Low levels of a charge screened by a Gaussian cloud, bounded by tangent power laws

In the continuum in three dimensions, H = −½∇² + V(r) in atomic units, with V(r) = −erfc(0.02r)/r. A level (n,ℓ) has n radial nodes and angular momentum ℓ. Bound (0,0), (0,1), (1,0), (0,2), (0,3), (2,0), (1,2), (2,1) and (1,3), with errors relative to each level's binding energy.

Bounds are rounded outwards (lower ones down, upper ones up). Errors and gaps come from the printed numbers.

Here V′ = (0.04e^(−0.0004r²)/√π + erfc(0.02r)/r)/r is positive, and V″ = −0.000032(2500 + r²)e^(−0.0004r²)/(√π r²) − 2 erfc(0.02r)/r³. If V is a convex function of h(r), each tangent c + a h lies below V and bounds every level from below, by min–max. Concavity gives upper bounds. Any contact radius t is valid. The tables round the best t, and give the tangent's a and c, the level in the potential a h, and the bound that results. Errors are measured from the middle of the node count's intervals, in the last table.

For h = −1/r, rV″ + 2V′ = −0.000032r e^(−0.0004r²)/√π is negative, so V is concave in h. Then a = 0.04t e^(−0.0004t²)/√π + erfc(0.02t) and c = 0.04e^(−0.0004t²)/√π. The Coulomb levels give E ≤ c − 0.5a²/N², with N = n + ℓ + 1. This is best where t³V′ = 0.04t²e^(−0.0004t²)/√π + t erfc(0.02t) equals N².
level | N | t | a | c | level of a h | upper | error
(0,0) | 1 | 1 | 0.99999398 | 0.02255856 | −0.49999398 | −0.4774354 | 0.0013%
(0,1) | 2 | 4 | 0.9996163 | 0.0224236 | −0.1249041 | −0.102480 | 0.041%
(1,0) | 2 | 4 | 0.9996163 | 0.0224236 | −0.1249041 | −0.102480 | 0.076%
(0,2) | 3 | 9 | 0.995697 | 0.021848 | −0.055078 | −0.03323 | 0.39%
(0,3) | 4 | 16.4 | 0.97510 | 0.020266 | −0.029713 | −0.00944 | 3.1%
(2,0) | 3 | 9 | 0.995697 | 0.021848 | −0.055078 | −0.03323 | 1.1%
(1,2) | 4 | 16.4 | 0.97510 | 0.020266 | −0.029713 | −0.00944 | 6.9%
(2,1) | 4 | 16.4 | 0.97510 | 0.020266 | −0.029713 | −0.00944 | 9.2%
No tangent was found that puts (1,3) appreciably below the threshold.

From below, V ≥ −1/r gives E ≥ −0.5/N²: −0.500 for (0,0), −0.125 for (0,1), −0.125 for (1,0), −0.0556 for (0,2), −0.0313 for (0,3), −0.0556 for (2,0), −0.0313 for (1,2), −0.0313 for (2,1) and −0.0200 for (1,3).

A validated node count gives the true levels. They are shown with the gap between the best bounds above (or the threshold, for want of an upper one), the uncertified mean radius, and the local power 1 + rV″/V′ there:
level | E between | envelope gap | ⟨r⟩ | power
(0,0) | −0.4774415 and −0.4774414 | 4.7% | 1.50 | −1.00
(0,1) | −0.1025222 and −0.1025221 | 22% | 5.00 | −1.00
(1,0) | −0.1025580 and −0.1025578 | 22% | 6.01 | −1.00
(0,2) | −0.033362 and −0.033361 | 67% | 10.6 | −1.02
(0,3) | −0.009742 and −0.009741 | 224% | 18.8 | −1.11
(2,0) | −0.033595 and −0.033594 | 67% | 13.6 | −1.04
(1,2) | −0.010138 and −0.010137 | 216% | 22.0 | −1.17
(2,1) | −0.010394 and −0.010393 | 210% | 24.1 | −1.22
(1,3) | −0.0007217 and −0.0007216 | 2770% | 39.5 | −1.80

Of the eight steps between these levels in order of energy, the envelopes prove (0,0) < (1,0), (0,1) < (2,0) and (0,2) < (2,1). Concavity in −1/r itself (Baumgartner–Grosse–Martin) puts (1,0) below (0,1), (1,2) below (0,3) and (2,1) below (1,2), in fact by 0.000036, 0.00040 and 0.00026.